Proving the ground-state spin of a C₈H₈ non-Kekulé diradical with one triangle as a site energy varies

The molecule is C₈H₈, with the SMILES [CH2]C([CH2])=CC=C1C=C1. Its eight carbons, numbered in that order, have one π orbital each, and the eight bonds are 1–2–3, 4–5–6–7–8, 2–4 and 6–8. The Hamiltonian is H = −t Σ hᵢⱼ + U Σ nᵢ↑nᵢ↓ + V Σ (nᵢ − 1)(nⱼ − 1), where hᵢⱼ = Σσ (c†ᵢσ cⱼσ + h.c.) hops along a bond. Here t = 1, U = 4 and V = 1 on the bonds, so energies are in units of t.

Let H(λ) be this Hamiltonian with the energy of atoms 7 and 8 lowered by λ. E(S) is the finite model's lowest energy with eight electrons and total spin S. Which spin is lowest at each point of 0 ≤ λ ≤ 1.5?

Lower bounds are rounded down, intervals where the spin is proved are rounded inwards, and those that contain a crossing outwards. Percentages come from the printed intervals.

Values on a grid prove nothing in between, but each E is a minimum of functions linear in λ, and so is concave. It therefore lies above the chord through any two lower bounds, between their points, and below the straight line ⟨H(λ)⟩ of any one trial state, whose slope is that state's occupation of the shifted sites, with a minus sign. The lower bounds below come from verified Cholesky factorizations (the numbers of multiplets are 1764 for S = 0 and 2352 for S = 1; 17 s in all), and the lines from the lowest state at each point, rounded upwards.

λ | E(0) ≥ | line above E(0) | E(1) ≥ | line above E(1) | other spins ≥
0 | −4.6538 | −4.6537 − 1.8645λ | −4.8563 | −4.8562 − 1.8681λ | −4.0024
0.74 | −6.2551 | −4.5932 − 2.2457λ | −6.2559 | −4.8412 − 1.9115λ | −5.5971
0.8 | −6.3902 | −4.5853 − 2.2559λ | −6.3707 | −4.839 − 1.9144λ | −5.7299
1 | −6.8448 | −4.554 − 2.2907λ | −6.8233 | −4.5288 − 2.2943λ | −6.1766
1.5 | −8.0130 | −4.4381 − 2.3832λ | −7.9935 | −4.412 − 2.3875λ | −7.3238

The lines above E(1) from λ = 0 and 0.74 meet at λ ≈ 0.34562, at a height of −5.5019. The nearest rival chord, under E(0), is at −5.4017 there and clears both ends too, so S = 1 on that whole interval. Between λ = 0 and 0.74, the chord under E(0) minus the line −4.8562 − 1.8681λ above E(1) goes from 0.2024 to −0.016506, which gives S = 1 from 0 up to 0.684. Between λ = 1 and 1.5, the chord under E(1) minus the line −4.554 − 2.2907λ above E(0) goes from 0.0214 to −0.00345, which gives S = 0 from 1 up to 1.430. The points were chosen one at a time, each near the middle of a long stretch that was still open. Using every interval's chords and the lines from its two ends, they decide this much:

point added | proved | share of the range left open
0 and 1.5 | S = 1 on (0, 0.54); S = 0 on (1.44, 1.5) | 60%
1 | S = 1 on (0, 0.62); S = 0 on (0.94, 1.5) | 21%
0.8 | S = 1 on (0, 0.723); S = 0 on (0.747, 1.5) | 1.6%
0.74 | S = 1 on (0, 0.7417); S = 0 on (0.7427, 1.5) | 0.067%

The triplet and the singlet cross somewhere in 0.7417 ≤ λ ≤ 0.7427. At λ = 0.74 their lines' slopes are −1.9115 and −2.2457, so raising λ favours the singlet.